Proving Temple's hypothesis for ¹A₁, ³A₁ and ³B₂ in CH₂⁶⁺ (equilateral triangle, R = 1.5 bohr)

Two electrons move in the continuum around fixed nuclei: C, H(1) and H(2) form an equilateral triangle of side R, where R = 1.5. In atomic units Ĥ = h₁ + h₂ + 1/r₁₂, with h = −∇²/2 − 6/r_C − 1/r_H(1) − 1/r_H(2). Energies omit the nuclear repulsion, 1/1.5 + 2·6/1.5 ≈ 8.667. The point group is C2v, with C at (0, 0, 0.32), H(1) at (0, 0.75, −0.97) and H(2) at (0, −0.75, −0.97). In each of the sectors ¹A₁ (totally symmetric), ³A₁ and ³B₂ (transforming like y), the levels are E₀ ≤ E₁ ≤ …, with each multiplet counted once. How much repulsion must a bound on E₁ keep for Temple's inequality to bound E₀?

Bounds are rounded outwards (lower ones and ρ down, upper ones up). Gaps and widths come from the printed numbers, and the gaps are rounded up.

For a normalized ψ of K symmetrized correlated Gaussians, λ = ⟨Ĥ⟩ is an upper bound and r = (Ĥ − λ)ψ is the residual. If λ < ρ ≤ E₁, then (Ĥ − E₀)(Ĥ − ρ) ≥ 0, which gives Temple's E₀ ≥ λ − ‖r‖²/(ρ − λ). Even with half its kinetic energy, h is certified to stay above −40. So with T the electrons' kinetic energy and any s > 0, Ĥ + c ≥ (T + s)/2 for c = 80 + s/2. Dividing the product by Ĥ + c discounts the residual's short wavelengths, and gives the weighted bound E₀ ≥ λ − μ(ρ + c)/(ρ − λ) for a certified μ ≥ 2⟨r|(T + s)⁻¹|r⟩. Both norms are rounded up far enough to cover the rounding of λ.

The states of h below −2.5 are counted by the eigenvalues above 1 of its Birman–Schwinger kernel. Expanding that in 1518 Sturmians, with a bound on the rest, shows that eigenvalue number 15 is at most 0.932, so there are only 14: 7×a₁ + 3×b₂ + 3×b₁ + a₂. Gaussian orbitals |i⟩ approximate those, and 7×a₁ + 4×b₂ + 3×b₁ + a₂ more, marked °, allow for correlation. Bounds on their residuals prove h ≥ Σ eᵢ|i⟩⟨i| − 2.5(1 − P), where P projects on all 29. These are the main ones used below, with their radius about the centre of charge, their mean inverse distance from each kind of centre (which shows where they sit) and their e:

orbital | √⟨r²⟩ | ⟨1/r_C⟩ | ⟨1/r_H(1)⟩ | e
1a₁ | 0.432 | 6.00 | 0.67 | −19.336
2a₁ | 0.880 | 1.41 | 0.98 | −6.343
1b₂ | 0.940 | 1.48 | 0.71 | −5.852
3a₁ | 1.2 | 1.54 | 0.51 | −5.518
4a₁ | 1.5 | 0.91 | 1.04 | −3.859
2b₂ | 1.5 | 0.80 | 1.06 | −3.753
3b₂ | 2.1 | 0.72 | 0.46 | −2.873
7a₁ | 2.3 | 0.72 | 0.36 | −2.696
8a₁° | 1.5 | 1.10 | 0.98 | −1.790
4b₂° | 1.6 | 0.91 | 1.15 | −1.545
5b₂° | 1.4 | 1.13 | 1.09 | −1.232
9a₁° | 1.5 | 1.14 | 0.97 | −1.016
10a₁° | 1.8 | 1.26 | 0.60 | −0.778
6b₂° | 1.2 | 1.63 | 0.69 | −0.694
13a₁° | 0.61 | 4.55 | 0.70 | 8.390
7b₂° | 0.63 | 4.27 | 0.67 | 8.997
14a₁° | 0.60 | 9.69 | 0.65 | 14.120

Without repulsion a configuration has its bare energy, the sum of its e. A state with an electron outside P is only known to lie above −19.336 − 2.5 = −21.836, a ceiling on every bound from these orbitals. Bazley's projection restores part of the repulsion: by Cauchy–Schwarz, 1/r₁₂ is at least the operator that is (Q r₁₂ Q)⁻¹ on a set Q of configurations and 0 elsewhere, so that replacement lowers every level. A bound is set either by an eigenvalue of the matrix inside Q or by something left outside. Q starts from the lowest two configurations. Each later step adds the lowest one outside if that holds the bound down, and otherwise the one that gains most at that step. The first few give a certificate: with their bare energies D on a diagonal and a rounded matrix M ≥ Q r₁₂ Q, completing squares in D + M⁻¹ − x leaves as many negative ones as there are eigenvalues below x. That is done with the exact M⁻¹ and shown rounded, without terms under 0.0005, and rounding M and x can leave it a little below the table's row for the same configurations. The conclusions use each table's last row, and not these short certificates. Each table also shows how far below λ the two bounds on E₀ fall with that ρ, rounded up.

¹A₁ has 14·15/2 (a₁⊗a₁) + 7·8/2 (b₂⊗b₂) + 6·7/2 (b₁⊗b₁) + 2·3/2 (a₂⊗a₂) = 157 configurations. With K = 128 (17 s), λ = −35.07568908, ‖r‖² = 5.48, s = 20, c = 90 and μ = 1.53×10⁻⁶.

added to Q | its bare energy | ρ set by | ρ | ρ − λ | Temple gap | weighted gap
nothing |  | 1a₁ 2a₁ | −25.679 | 9.39668908 | 0.584 | 0.00001048
(1a₁)² | −19.336 − 19.336 = −38.672 | 1a₁ 2a₁ | −25.679 | 9.39668908 | 0.584 | 0.00001048
1a₁ 2a₁ | −19.336 − 6.343 = −25.679 | 1a₁ 3a₁ | −24.854 | 10.22168908 | 0.537 | 0.00000976
1a₁ 3a₁ | −19.336 − 5.518 = −24.854 | Q's matrix | −24.641 | 10.43468908 | 0.526 | 0.00000959
1a₁ 4a₁ | −19.336 − 3.859 = −23.195 | Q's matrix | −24.593 | 10.48268908 | 0.523 | 0.00000955
1a₁ 8a₁° | −19.336 − 1.790 = −21.126 | Q's matrix | −24.565 | 10.51068908 | 0.522 | 0.00000953
1a₁ 13a₁° | −19.336 + 8.390 = −10.946 | Q's matrix | −24.542 | 10.53368908 | 0.521 | 0.00000951
all 157 |  | Q's matrix | −24.445 | 10.63068908 | 0.516 | 0.00000944

Dropping the repulsion already gives ρ > λ. For the first three, with x = −24.643:

rows of M | rows of M⁻¹, to four decimals | diagonal of D + M⁻¹ − x
0.365  −0.068  0.081 | 2.8239  0.1771  −0.2308 | −11.2051
−0.068  0.979  −0.081 | 0.1771  1.0400  0.0752 | 0.0040
0.081  −0.081  0.929 | −0.2308  0.0752  1.1031 | 0.8921

The quadratic form is about −11.205(v₁ − 0.016v₂ + 0.021v₃)² + 0.897(v₃ + 0.080v₂)² + 0.0011v₂². Outside Q nothing is below 1a₁ 4a₁ at −23.195, so E₁ ≥ −24.643, against the table's −24.641.

³A₁ has 14·13/2 (a₁⊗a₁) + 7·6/2 (b₂⊗b₂) + 6·5/2 (b₁⊗b₁) + 2·1/2 (a₂⊗a₂) = 128 configurations. With K = 256 (56 s), λ = −24.554193, ‖r‖² = 5.38, s = 20, c = 90 and μ = 7.64×10⁻⁶.

added to Q | its bare energy | ρ set by | ρ | ρ − λ | Temple gap | weighted gap
nothing |  | 1a₁ 3a₁ | −24.854 | −0.299807 | no bound | no bound
1a₁ 2a₁ | −19.336 − 6.343 = −25.679 | Q's matrix | −24.687 | −0.132807 | no bound | no bound
1a₁ 3a₁ | −19.336 − 5.518 = −24.854 | Q's matrix | −23.799 | 0.755193 | 7.13 | 0.000670
1a₁ 7a₁ | −19.336 − 2.696 = −22.032 | Q's matrix | −23.767 | 0.787193 | 6.84 | 0.000643
1a₁ 10a₁° | −19.336 − 0.778 = −20.114 | Q's matrix | −23.727 | 0.827193 | 6.51 | 0.000613
1a₁ 14a₁° | −19.336 + 14.120 = −5.216 | Q's matrix | −23.718 | 0.836193 | 6.44 | 0.000606
1a₁ 9a₁° | −19.336 − 1.016 = −20.352 | Q's matrix | −23.712 | 0.842193 | 6.39 | 0.000602
all 128 |  | Q's matrix | −23.661 | 0.893193 | 6.03 | 0.000568

In this order it takes two configurations to lift ρ above λ. For the first three, with x = −23.769:

rows of M | rows of M⁻¹, to four decimals | diagonal of D + M⁻¹ − x
1.008  −0.067  −0.007 | 0.9970  0.0735  0.0133 | −0.9130
−0.067  0.958  −0.269 | 0.0735  1.0899  0.1457 | 0.0049
−0.007  −0.269  2.016 | 0.0133  0.1457  0.5155 | 2.2525

The quadratic form is about 2.253(v₃ + 0.006v₁ + 0.065v₂)² − 0.913(v₁ − 0.080v₂)² + 0.0012v₂². Outside Q nothing is below 1a₁ 4a₁ at −23.195, so E₁ ≥ −23.769, against the table's −23.767.

³B₂ has 14·7 (a₁⊗b₂) + 6·2 (b₁⊗a₂) = 110 configurations. With K = 256 (76 s), λ = −23.922578, ‖r‖² = 5.51, s = 20, c = 90 and μ = 9.52×10⁻⁶.

added to Q | its bare energy | ρ set by | ρ | ρ − λ | Temple gap | weighted gap
nothing |  | 1a₁ 2b₂ | −23.089 | 0.833578 | 6.62 | 0.000765
1a₁ 1b₂ | −19.336 − 5.852 = −25.188 | 1a₁ 2b₂ | −23.089 | 0.833578 | 6.62 | 0.000765
1a₁ 2b₂ | −19.336 − 3.753 = −23.089 | Q's matrix | −22.420 | 1.502578 | 3.67 | 0.000429
1a₁ 4b₂° | −19.336 − 1.545 = −20.881 | Q's matrix | −22.386 | 1.536578 | 3.59 | 0.000419
1a₁ 5b₂° | −19.336 − 1.232 = −20.568 | Q's matrix | −22.377 | 1.545578 | 3.57 | 0.000417
1a₁ 6b₂° | −19.336 − 0.694 = −20.030 | Q's matrix | −22.368 | 1.554578 | 3.55 | 0.000415
1a₁ 7b₂° | −19.336 + 8.997 = −10.339 | Q's matrix | −22.362 | 1.560578 | 3.54 | 0.000413
all 110 |  | Q's matrix | −22.347 | 1.575578 | 3.50 | 0.000409

Dropping the repulsion already gives ρ > λ. For the first three, with x = −22.387:

rows of M | rows of M⁻¹, to four decimals | diagonal of D + M⁻¹ − x
0.906  −0.195  −0.088 | 1.1500  0.1680  0.1043 | −1.6510
−0.195  1.564  −0.369 | 0.1680  0.7016  0.1750 | −0.0004
−0.088  −0.369  1.564 | 0.1043  0.1750  0.6865 | 2.1925

The quadratic form is about 2.193(v₃ + 0.048v₁ + 0.080v₂)² − 1.656(v₁ − 0.096v₂)² + 0.0011v₂². Outside Q nothing is below 1a₁ 3b₂ at −22.209, so E₁ ≥ −22.387, against the table's −22.386.

Below, E₀ is enclosed by λ and the smallest gap. Separate Ritz calculations bound E₁ from above. The width of E₀'s enclosure is given relative to the ionization energy (the ion's ground energy, from a separate trial function, less this level's upper bound: −19.334 + 35.075 = 15.741 for ¹A₁, −19.334 + 24.554 = 5.220 for ³A₁, −19.334 + 23.922 = 4.588 for ³B₂).

sector | leading configurations of E₀ → E₁ (uncertified) | E₀ | width | E₁ | E₁ − E₀
¹A₁ | (1a₁)² (99%) → 1a₁ 2a₁ (95%) | [−35.07569852, −35.07568908] | 0.000060% | [−24.445, −24.413] | [10.630, 10.663]
³A₁ | 1a₁ 2a₁ (97%) → 1a₁ 3a₁ (97%) | [−24.554761, −24.554193] | 0.011% | [−23.661, −23.647] | [0.893, 0.908]
³B₂ | 1a₁ 1b₂ (97%) → 1a₁ 2b₂ (97%) | [−23.922987, −23.922578] | 0.0089% | [−22.347, −22.312] | [1.575, 1.611]

The second Ritz value of ψ's Gaussians, −24.196 in ¹A₁, is above E₁ and would be a false ρ. The lowest triplet is ³A₁, as the same methods give ³B₂ ≥ −23.922987, ³B₁ ≥ −23.806 and at least −21.836 in every other sector.